Handy–Bessis bounds for the potential 8/r⁶ + 0.1r + r² (five dimensions, ℓ = 3)

A particle in five dimensions has H = p² + V(r), with V = 8/r⁶ + 0.1r + r² and ħ = 2m = 1. Its angular momentum is ℓ = 3. Bound the lowest level of this sector, E₀.

Bounds, including derived ones, are rounded outwards (lower ones down, upper ones up). Widths come from the printed numbers.

The reduced radial function u obeys −u″ + Uu = Eu, with U = 8r⁻⁶ + 20r⁻² + 0.1r + r², and vanishes at the origin faster than any power. The lowest state has no node, so μₜ = ∫rᵗu dr are the moments of a positive measure. For a test function h, (H − E)h = R with
  R = −h″ + (r² + 0.1r + 20r⁻² + 8r⁻⁶ − E)h.
At E = E₀, ∫Ru dr = 0. Taking h = rᵗ for any integer t gives
  μₜ₊₂ + 0.1μₜ₊₁ − Eμₜ − (t + 4)(t − 5)μₜ₋₂ + 8μₜ₋₆ = 0
With μ₀ = 1, in terms of E, μ₁, μ₋₁, μ₂, μ₋₂, μ₃, μ₋₃ and μ₋₄,
  μ₋₆ = (10E − μ₁ − 10μ₂ − 200μ₋₂)/80
  μ₋₇ = (−1 − 10μ₁ + 10Eμ₋₁ − 180μ₋₃)/80
  μ₋₅ = (10Eμ₁ − 200μ₋₁ − μ₂ − 10μ₃)/80
  μ₋₈ = (−10 − μ₋₁ + 10Eμ₋₂ − 140μ₋₄)/80

Their Hankel matrix must be positive, also when weighted by r. Where that fails, some h has R > 0, which the integral above forbids at E₀. At E = 10.3,
  h = r³ − 10r² + 33r − 38.7 + 16r⁻¹
  h″ = 6r − 20 + 32r⁻³
  R = r⁵ − 9.9r⁴ + 21.7r³ + 67.6r² − 313.77r + 220.21 + 495.2r⁻¹ − 774r⁻² + 296r⁻³ − 80r⁻⁴ + 264r⁻⁵ − 309.6r⁻⁶ + 128r⁻⁷
R is positive for r > 0, with minimum 0.25 at r ≈ 2.21. As h > 0 too, the local energy E + R/h exceeds E, and E₀ > 10.3 (Barta).
At E = 13.4,
  h = r⁴ − 17r³ + 110r² − 336r + 499.2 − 355r⁻¹ + 100r⁻²
  h″ = 12r² − 102r + 220 − 710r⁻³ + 600r⁻⁴
  R = r⁶ − 16.9r⁵ + 94.9r⁴ − 97.2r³ − 1000.4r² + 3959.32r − 4644.78 − 1953r⁻¹ + 8652r⁻² − 6526r⁻³ + 2280r⁻⁴ − 2688r⁻⁵ + 3993.6r⁻⁶ − 2840r⁻⁷ + 800r⁻⁸
R is positive for r > 0, with minimum 0.36 at r ≈ 1.53. Here h changes sign at r ≈ 1.29 and 3.80. Kept only where h < 0, so that hR < 0, the test function is a trial state of energy below E, so E₀ < 13.4.
At E = 12,
  h = r⁵ − 15r⁴ + 88r³ − 257r² + 405.5r − 371.27 + 203.6r⁻¹ − 65r⁻² + 10r⁻³
  h″ = 20r³ − 180r² + 528r − 514 + 407.2r⁻³ − 390r⁻⁴ + 120r⁻⁵
  R = r⁷ − 14.9r⁶ + 74.5r⁵ − 68.2r⁴ − 676.2r³ + 2633.28r² − 3467.527r − 215.4 + 5678.3r⁻¹ − 6764.4r⁻² + 4248.8r⁻³ − 2966r⁻⁴ + 3324r⁻⁵ − 2970.16r⁻⁶ + 1628.8r⁻⁷ − 520r⁻⁸ + 80r⁻⁹
R is positive for r > 0, with minimum 0.054 at r ≈ 2.84. Here h changes sign at r ≈ 0.941 and 3.48, so E₀ < 12.
The table has the best bounds found as more moments are used, each with an exactly checked h. Diagonalization guides the search for E. The interval's width is relative to the first excitation energy in this sector, E₁ − E₀ ≈ 4.17.

moments | matrix size | E₀ | width | seconds
r⁻⁵ to r³ | 5 | ≥ 9.2 | — | 0.02
r⁻⁶ to r⁴ | 6 | ≥ 9.2 | — | 0.02
r⁻⁷ to r⁵ | 7 | ≥ 10.5 | — | 0.03
r⁻⁸ to r⁶ | 8 | [10.6, 12.9] | 0.55 | 0.04
r⁻⁹ to r⁷ | 9 | [10.99, 11.89] | 0.22 | 0.04
r⁻¹¹ to r⁹ | 11 | [11.31, 11.434] | 0.030 | 0.07
r⁻¹³ to r¹¹ | 13 | [11.390, 11.414] | 0.0058 | 0.1
r⁻¹⁵ to r¹³ | 15 | [11.3988, 11.4013] | 6.0×10⁻⁴ | 0.2
r⁻¹⁷ to r¹⁵ | 17 | [11.39924, 11.39965] | 9.8×10⁻⁵ | 0.2
r⁻²¹ to r¹⁹ | 21 | [11.3995136, 11.3995197] | 1.5×10⁻⁶ | 0.5

With moments from r⁻¹¹ to r⁹: without the matrix weighted by r, only E₀ ≥ 9.9 is found.

Let E* be the lowest level for ℓ = 4. With test functions h,
  R = −h″ + (r² + 0.1r + 30r⁻² + 8r⁻⁶ − E)h
  μₜ₊₂ + 0.1μₜ₊₁ − Eμₜ − (t + 5)(t − 6)μₜ₋₂ + 8μₜ₋₆ = 0
  μ₋₆ = (10E − μ₁ − 10μ₂ − 300μ₋₂)/80
  μ₋₇ = (−1 − 10μ₁ + 10Eμ₋₁ − 280μ₋₃)/80
  μ₋₅ = (10Eμ₁ − 300μ₋₁ − μ₂ − 10μ₃)/80
At E = 12,
  h = r³ − 10r² + 33r − 38 + 16r⁻¹
  h″ = 6r − 20 + 32r⁻³
  R = r⁵ − 9.9r⁴ + 20r³ + 85.3r² − 359.8r + 177.6 + 798r⁻¹ − 1140r⁻² + 456r⁻³ − 80r⁻⁴ + 264r⁻⁵ − 304r⁻⁶ + 128r⁻⁷
R is positive for r > 0, with minimum 0.20 at r ≈ 2.43. Also h > 0, so E* > 12.
At E = 16,
  h = r⁴ − 20r³ + 150r² − 526r + 898.5 − 736r⁻¹ + 240r⁻²
  h″ = 12r² − 120r + 300 − 1472r⁻³ + 1440r⁻⁴
  R = r⁶ − 19.9r⁵ + 132r⁴ − 191r³ − 1536.1r² + 7289.85r − 10009.6 − 3980r⁻¹ + 23123r⁻² − 20768r⁻³ + 6960r⁻⁴ − 4208r⁻⁵ + 7188r⁻⁶ − 5888r⁻⁷ + 1920r⁻⁸
R is positive for r > 0, with minimum 0.25 at r ≈ 3.60. Here h changes sign at r ≈ 1.54 and 3.83, so E* < 16.
Moments from r⁻²¹ to r¹⁹ put E* in [13.3375003, 13.337512], and E* − E₀ in [1.9379806, 1.9379984].